Lower bounds from spin-reflection positivity for a C₁₁H₁₁ radical with one square in the Pariser–Parr–Pople model

The molecule is C₁₁H₁₁, with the SMILES [CH2]C(=C)C(=C)C(=C)C1=CC=C1. Its 11 carbons, numbered in that order, have one π orbital each, and the 11 bonds are 1–2–3, 4–5, 6–7, 8–9–10–11, 2–4, 4–6, 6–8 and 8–11. The Hamiltonian is H = −t Σ hᵢⱼ + U Σ nᵢ↑nᵢ↓ + Σ Vᵢⱼ(nᵢ − 1)(nⱼ − 1), where hᵢⱼ = Σσ (c†ᵢσ cⱼσ + h.c.) hops along a bond. Here t = 2.4 eV and U = 8 eV. The geometry is idealized as flat, with bonds of 1.4 Å, regular rings, radial bonds from the rings and 120° angles in the chains; 1–2–4–5, 2–4–6–8 and 4–6–8–9 are trans. The last sum has each pair of atoms once. At r Å apart, Vᵢⱼ is the screened form U/(2√(1 + 0.6117r²)) rounded to 0.01 eV, which at the shortest distances gives 2.70 eV at 1.40 Å, 2.17 eV at 1.98 Å and 1.87 eV at 2.42 Å.

E(M) is the lowest energy of this finite lattice model with 11 π electrons and Sᶻ = M, that is, with total spin at least M. We certify these energies and the spin gap.

Bounds are rounded outwards (lower ones down, upper ones up), unless marked ≈. Differences and percentages come from the printed numbers, and errors marked < are rounded up.

Atoms 1, 3, 4, 7, 8 and 10 form one sublattice, against five in the other, and we start from half the difference, M = 1/2. Exchange particles and holes for the down spins, with a sign on one sublattice. A state becomes a 462×462 matrix W, indexed by the occupations a of six up electrons and b of six down holes. H acts as L(W) = TW + WT + D∘W, where T is the spinless hopping, ∘ multiplies entries, and D(a, b) = ½Σᵢⱼ Vᵢⱼ(aᵢ − bᵢ)(aⱼ − bⱼ) with Vᵢᵢ = 8 eV. Moving one electron from atom 1 to 2 costs D = 8 − 2.7 = 5.3 eV. The matrix V has no eigenvalue below 4.59 eV, so the cross term −a·Vb is minus a Gram matrix.

Replacing a Hermitian W by |W| can't raise that term and changes no other, so some lowest state has W₀ ⪰ 0 (Lieb). If W ≻ 0 and L(W) ⪰ eW, then E(1/2) tr(W₀W) = tr(W₀L(W)) ≥ e tr(W₀W). This matrix form of Barta's bound needs only 462×462 factorizations for 213,444 amplitudes. The Hückel levels are ±5.567, ±4.598, ±2.998, ±1.498 and 0 (three times) eV. W = 1 has L(W) = 2T, so the lowest six give e ≈ 2×(−14.661) = −29.322 eV. The best determinant found gives −17.43637 eV and a converged Lanczos vector −18.95184 eV. Errors below are measured from the latter, as shares of the correlation energy between the two, 1.51547 eV.

The matrix exp(−βT) is a projected spin-density-wave state, and multiplying its entries by exp(−gD), a Jastrow factor, keeps it positive (β and g are in 1/eV). With tr W² = 1 and δ = 10⁻⁷ added to the diagonal, the largest e and the Rayleigh quotient bracket E(1/2) (a dash is below −100):

β | g = 0 | g = 0.02 | g = 0.05 | g = 0.07 | g = 0.1
0.2 | [−21.3, −16.1] | [−21.4, −15.5] | [−22.1, −14.4] | [−22.6, −13.6] | [−23.3, −12.3]
0.4 | [–, −17.7] | [−54, −18.02] | [−20.3, −18.02] | [−20.2, −17.7] | [−21.0, −16.9]
0.5 | [–, −17.5] | [−80, −18.04] | [−23.5, −18.37] | [−19.84, −18.28] | [−20.5, −17.7]
1 | [–, −16.5] | [–, −17.4] | [−46, −18.31] | [−33, −18.57] | [−25.3, −18.51]
2 | [–, −16.0] | [–, −17.0] | [−69, −18.05] | [−59, −18.40] | [−49, −18.46]
5 | [–, −15.9] | [–, −16.9] | [–, −17.98] | [–, −18.34] | [–, −18.42]

The best lower bound here, at β = 0.5 and g = 0.07, errs by 59%, and the best upper bound, at β = 1 and g = 0.07, by 25%. The latter state's own lower bound is worse than that of W = 1. Lanczos vectors grown from W = 1 needn't be positive, so δ is tuned for their lower bounds.

steps | least eigenvalue of W | δ | E(1/2) ≥ | error | E(1/2) ≤ | error
4 | −0.02 | 0.03 | −21.79 | 187% | −16.331 | 173%
8 | −0.008 | 0.03 | −20.77 | 120% | −18.563 | 26%
12 | −0.006 | 0.1 | −23.84 | 323% | −18.841 | 7.3%
16 | −0.003 | 0.03 | −24.92 | 394% | −18.885 | 4.4%
24 | −0.001 | 0.01 | −22.77 | 252% | −18.9462 | 0.37%
32 | −8×10⁻⁵ | 0.001 | −19.83 | 58% | −18.95176 | 0.0053%
48 | −8×10⁻⁶ | 3×10⁻⁵ | −19.11 | 10% | −18.95184 | <0.0007%

After 115 Lanczos steps, W's eigenvalues begin 0.642, 0.606, 0.178, 0.176 and 0.140, and one of the 462 is below 10⁻⁷. With δ = 10⁻⁹ it proves −18.95185 ≤ E(1/2) ≤ −18.95184 eV, in 3.9 s. Other sectors go the same way.

M | size of W | free electrons | E(M) ≥ | E(M) ≤ | E(M) − E(M − 1)
1/2 | 462 | −29.322 | −18.9519 | −18.9518 | –
3/2 | 330 | −29.322 | −18.6050 | −18.6049 | [0.3468, 0.3470]
5/2 | 165 | −26.326 | −16.8651 | −16.8650 | [1.7398, 1.7400]
7/2 | 55 | −20.330 | −13.0225 | −13.0224 | [3.8425, 3.8427]
9/2 | 11 | −11.134 | −7.0044 | −7.0043 | [6.0180, 6.0182]
11/2 | 1 | 0.000 | 0.0000 | 0.0000 | [7.0043, 7.0044]

So the ground state is a doublet, and the lowest state of higher spin is 0.3468 to 0.3470 eV above it, against 0.000 eV for free electrons.